Consistent marginals for the spin-(½, 3/2) Ising–Heisenberg sawtooth chain

Each cell n ∈ ℤ has spins aₙ and bₙ of lengths ½ and 3/2 (ħ = 1), and

H = Σₙ [aᶻₙbᶻₙ + bᶻₙaᶻₙ₊₁ + 2 aₙ·aₙ₊₁].

Bound the ground-state energy per cell, e, by requiring a cluster's density matrix to look translation invariant.

Gaps and percentages come from the printed, rounded numbers. A tiny safety margin can put a bound just below a level that is a round number.

On the consecutive sites a₁, b₁, a₂, b₂, a₃, b₃ (written a₁…b₃), sharing each term equally among its copies gives

K = (1/3) (aᶻ₁bᶻ₁ + aᶻ₂bᶻ₂ + aᶻ₃bᶻ₃) + (1/2) (bᶻ₁aᶻ₂ + bᶻ₂aᶻ₃) + a₁·a₂ + a₂·a₃,

whose translates add up to H. The lowest sectors of K begin at −1.456 for total Sᶻ = ±1 (84 states), −1.447 for ±2 (63), −1.453 for ±3 (38) and −1.4774 for ±4 (18). The lowest is a root of 16λ³ + 32λ² + 11λ − 2. So e ≥ −1.478 (bounds are verified and rounded outwards). Averaged over translations, the true state has the same reduced density matrix (marginal) on a₁…b₂ and a₂…b₃, and minimizing ⟨K⟩ under that condition raises the bound to −1.334. To see what matters, each row below requires one more operator to have the same mean on all its copies in the cluster. Each was picked for its gain and simplicity, from up to 13 tried at that step.

operator | copies' means in the previous optimal density matrix | e ≥ | part of the full gain so far
aᶻₙbᶻₙ | −0.02, −0.09, −0.64 | −1.338 | 97%
bᶻₙaᶻₙ₊₁ | −0.20, −0.35 | −1.334 | 100%

The multipliers of these conditions add terms that cancel between translates. Rounded, they give the certificate

K′ = 0.4 aᶻ₁bᶻ₁ + 0.5 aᶻ₂bᶻ₂ + 0.1 aᶻ₃bᶻ₃ + 0.7 bᶻ₁aᶻ₂ + 0.3 bᶻ₂aᶻ₃ + a₁·a₂ + a₂·a₃.

The lowest sectors of K′ begin at −1.3391 for total Sᶻ = ±1, −1.330 for ±2, −1.330 for ±3 and −1.3390 for ±4. So e ≥ −1.340. The last row's −1.334 uses the multipliers before rounding, in a separate certificate.

On a₁…a₄, equal shares give −1.2603, and equal marginals on a₁…a₃ and a₂…a₄ give −1.25001.

operator | copies' means in the previous optimal density matrix | e ≥ | part of the full gain so far
aᶻₙaᶻₙ₊₁ | 0.000, −0.061, 0.000 | −1.2516 | 85%
aᶻₙbᶻₙ | −0.38, −0.33, −0.30 | −1.25001 | 100%

Rounded, the multipliers of these conditions give

K″ = (1/6) aᶻ₁bᶻ₁ + (1/3) aᶻ₂bᶻ₂ + 0.5 aᶻ₃bᶻ₃ + (1/3) bᶻ₁aᶻ₂ + (1/3) bᶻ₂aᶻ₃ + (1/3) bᶻ₃aᶻ₄ + (2/3) a₁·a₂ + (2/3) a₂·a₃ + (2/3) a₃·a₄ − (1/3) aᶻ₁aᶻ₂ + (1/6) aᶻ₂aᶻ₃ + (1/6) aᶻ₃aᶻ₄.

The lowest sectors of K″ begin at −1.214 for total Sᶻ = ±3/2, −1.197 for ±5/2, −1.25000 for ±7/2 and −1.244 for ±9/2. So e ≥ −1.25001.

Matrix-product states of bond dimension χ give e ≤ −1.177 (χ = 2), −1.185 (χ = 4), −1.186 (χ = 8) and −1.187 (χ = 16 to 32). The best product state found has −1.063, so the correlation energy is about 0.124. The table's three lower bounds impose no condition, equal means for the terms of H, and equal marginals. The gap from the third to −1.187 is given relative to the correlation energy.

best cluster tried of each length | states | no condition | terms of H | marginals | gap | time
a₁b₁a₂ | 16 | −1.5 | −1.5 | −1.5 | 252% | 0.3 s
a₁…b₂ | 64 | −1.75 | −1.5 | −1.5 | 252% | 0.07 s
a₁…a₃ | 128 | −1.344 | −1.334 | −1.334 | 119% | 0.1 s
a₁…b₃ | 512 | −1.478 | −1.334 | −1.334 | 119% | 0.5 s
a₁…a₄ | 1024 | −1.2603 | −1.25001 | −1.25001 | 51% | 2 s

Hence −1.25001 ≤ e ≤ −1.187. On a₁…a₄, operators outside H add nothing to the digits of −1.25001.

uncertified mean | optimum on 6 spins | on 7 | trial state
aᶻₙbᶻₙ | −0.250 | −0.375 | −0.343
bᶻₙaᶻₙ₊₁ | −0.250 | −0.375 | −0.343
aₙ·aₙ₊₁ | −0.417 | −0.250 | −0.251

The optimum has entropy 1.00 bits on a₁…b₃ but 1.92 on a₁…b₂, a drop that no translation-invariant state can have. On a₁…a₄ the drop is 0.81 bits.

With coefficient g on O = aₙ·aₙ₊₁, equal marginals within a₁…b₃ and freshly optimized trial states with χ ≤ 16 give:

g | e ≥ | e ≤ | product state | gap | ⟨O⟩ at the optimum | in the trial state
0.5 | −1.375001 | −1.374999 | −1.375000 | too little correlation energy | 0.250 | 0.250
1 | −1.250001 | −1.249999 | −1.250000 | too little correlation energy | 0.250 | 0.250
2 | −1.334 | −1.187 | −1.063 | 119% | −0.417 | −0.251
3 | −1.751 | −1.515 | −1.125 | 61% | −0.417 | −0.373
4 | −2.180 | −1.907 | −1.281 | 44% | −0.449 | −0.406